Temple's bound for an excited level of Be₃He₂H₃¹⁸⁺ as a piece of the face-centred cubic lattice

Nuclei 1–8, of charges 4, 1, 4, 1, 2, 1, 2, 4, are fixed at (0,0,2), (0,1,1), (0,2,0), (0,2,2), (1,1,0), (1,1,2), (2,1,1) and (2,2,2), in units of 0.6/√2. An electron in ℝ³, at distances r₁, …, r₈ from them, has H = −½Δ − 4/r₁ − 1/r₂ − 4/r₃ − 1/r₄ − 2/r₅ − 1/r₆ − 2/r₇ − 4/r₈ in atomic units. We enclose the lowest level E that transforms like x+z under Cs, about the centroid, from a trial function's mean ⟨H⟩ and variance σ².

Bounds are rounded outwards (lower ones down, upper ones up), and gaps come from the printed numbers. Each basis's ⟨H⟩ and Eckart's numerator are rounded up, and ρ and Eckart's denominator down.

The point group Cs makes the sites within {2,6}, {3,8} and {5,7} equivalent. The distances, which the sums use unrounded, are
site | to 1 | to 2 | to 3 | to 4 | to 5 | to 6 | to 7 | to 8 | others' charge/distance, summed
1 | 0 | 0.6 | 1.2 | 0.849 | 1.04 | 0.6 | 1.04 | 1.2 | 15.0
2 | 0.6 | 0 | 0.6 | 0.6 | 0.6 | 0.6 | 0.849 | 1.04 | 26.2
3 | 1.2 | 0.6 | 0 | 0.849 | 0.6 | 1.04 | 1.04 | 1.2 | 15.7
4 | 0.849 | 0.6 | 0.849 | 0 | 1.04 | 0.6 | 1.04 | 0.849 | 21.3
5 | 1.04 | 0.6 | 0.6 | 1.04 | 0 | 0.849 | 0.6 | 1.04 | 21.5

All trial functions below have E's symmetry. If ρ is at most the next level of that symmetry, then ⟨(H−E)(H−ρ)⟩ ≥ 0, so E ≥ ⟨H⟩ − σ²/(ρ − ⟨H⟩) once ⟨H⟩ < ρ. Birman–Schwinger with N Sturmian shells on each of the 8 sites and a bounded tail certifies these floors under the first three such levels:
N | lowest | second | third | time
2 | −40.7 | −29.5 | −26.0 | 20 ms
4 | −26.7 | −18.7 | −16.6 | 30 ms
6 | −24.6 | −17.0 | −15.6 | 0.1 s
8 | −24.2 | −16.7 | −15.5 | 0.7 s
10 | −24.04 | −16.60 | −15.40 | 3.0 s
So take ρ = −16.6.

As a first trial function u, add up
e^(−2rᵢ²) + 3e^(−10rᵢ²) for i = 2, and its negative for i = 6;
e^(−2rᵢ²) + 10e^(−10rᵢ²) + 5e^(−60rᵢ²) for i = 3, and its negative for i = 8;
e^(−2rᵢ²) + 3e^(−10rᵢ²) for i = 5, and its negative for i = 7.
With T = −½Δ and V = T − H, normalized u has ⟨T⟩ = 10.20, ⟨V⟩ = 33.61, ‖Tu‖² = 288.1, 2⟨Tu,Vu⟩ = 1037.8 and ⟨V²⟩ = 1371.9. So ⟨H⟩ is in [−23.42, −23.41] and σ² = ‖Hu‖² − ⟨H⟩² ≈ 288.1 − 1037.8 + 1371.9 − 548.3, from unrounded integrals, is at most 74.0, which gives E ≥ −23.42 − 74.0/6.81 ≥ −34.3.

Now give each site Gaussians with exponents 0.2×2.5ʲ, j = 0–32 for s, 0–16 for p, 0–7 for d and 2–5 for f, and keep their combinations of that symmetry; the interval integrals take 35 s. Temple uses the Ritz vector, and Lehmann's bound is Temple's maximized over the basis, which grows in j or in angular momentum, whichever gives the smaller σ². The split is the percentage of σ² within 0.025 of a site, from 0.025 to 0.25, and beyond 0.25 (uncertified).
basis | size | ⟨H⟩ | σ² ≤ | split | Temple | Lehmann | its gap/(−E)
s, j≤4 | 15 | −23.18 | 77.2 | 37/52/11 | −35.0 | −28.1 | 21%
s, j≤7 | 24 | −23.69 | 48.9 | 79/15/6 | −30.6 | −26.6 | 12%
s, j≤11 | 36 | −23.71 | 13.8 | 63/15/22 | −25.7 | −25.1 | 5.8%
s, j≤16 | 51 | −23.711 | 6.17 | 18/33/49 | −24.58 | −24.36 | 2.7%
sp, j≤16 | 238 | −23.895 | 1.08 | 81/7/12 | −24.05 | −24.02 | 0.52%
sp, j≤21 | 253 | −23.8954 | 0.311 | 35/23/42 | −23.939 | −23.930 | 0.14%
spd, j≤21 | 405 | −23.8984 | 0.0941 | 94/2/4 | −23.912 | −23.911 | 0.053%
spd, j≤26 | 420 | −23.89843 | 0.0151 | 61/15/24 | −23.9005 | −23.9004 | 0.0082%
spd, j≤32 | 438 | −23.898434 | 0.00673 | 12/34/54 | −23.89936 | −23.89919 | 0.0032%
spdf, j≤32 | 546 | −23.898476 | 0.00137 | 46/22/32 | −23.89867 | −23.89865 | 0.00073%
In the last row Temple's bound is 0.00137/7.30 ≈ 0.00019 under ⟨H⟩, and beats the Sturmian floor −24.04.

Raising the top exponent from 4.5×10⁷ to 4.4×10⁹ divides σ² by 6.2 and lifts Temple's bound by 0.012, while the unrounded ⟨H⟩ moves by less than 10⁻⁹. A missing cusp costs variance in proportion to (charge × ψ)² at the site. The best ψ has |ψ| < 0.0001 at {1}, |ψ| = 0.67 at {2,6}, |ψ| = 3.2 at {3,8}, |ψ| < 0.0001 at {4} and |ψ| = 0.80 at {5,7}, which, counting every site, predicts shares of <1%, <1%, 98%, <1% and 2%; within 0.025 of the sites, the row spd, j≤21 has <1%, <1%, 98%, <1% and 2%. In the row s, j≤4, Lehmann's vector cuts Temple's error, measured from −23.898476, 2.6-fold although only 49% of it is the wanted state; 45% is the last row's second Ritz state, at −16.5.

Leaving out some of the 546 functions moves the two unrounded bounds as follows:
left out | ⟨H⟩ rises by | Lehmann falls by
j>11 | 6.6×10⁻⁵ | 0.36
exponents up to 0.5 | 9.1×10⁻⁸ | 3.8×10⁻⁷
p | 0.0032 | 0.041
d | 0.0017 | 0.012
f | 4.2×10⁻⁵ | 0.00055
those on {1} | 5.3×10⁻⁵ | 0.00053
those on {2,6} | 0.0033 | 0.020
those on {3,8} | 0.63 | 0.58
those on {4} | 1.5×10⁻⁵ | 0.00025
those on {5,7} | 0.015 | 0.053

The second level's floor from N = 2, −29.5, is under E itself and can't serve as ρ. With ρ = −18.7 from N = 4, Temple's last gap would be 0.00026 in place of 0.00019. Lehmann's method with two levels under ρ = −15.4 gives E ≥ −23.89863. Its floor for the second level of this symmetry, with the second Ritz value, puts that level in [−16.51674, −16.51604], which is [7.38173, 7.38259] above E. By Eckart's inequality, at most (⟨H⟩ − E)/(ρ − E) ≤ 0.00016/7.29 ≤ 2.2×10⁻⁵ of the last Ritz vector's squared norm lies outside the true state. Altogether −23.89863 ≤ E ≤ −23.898476.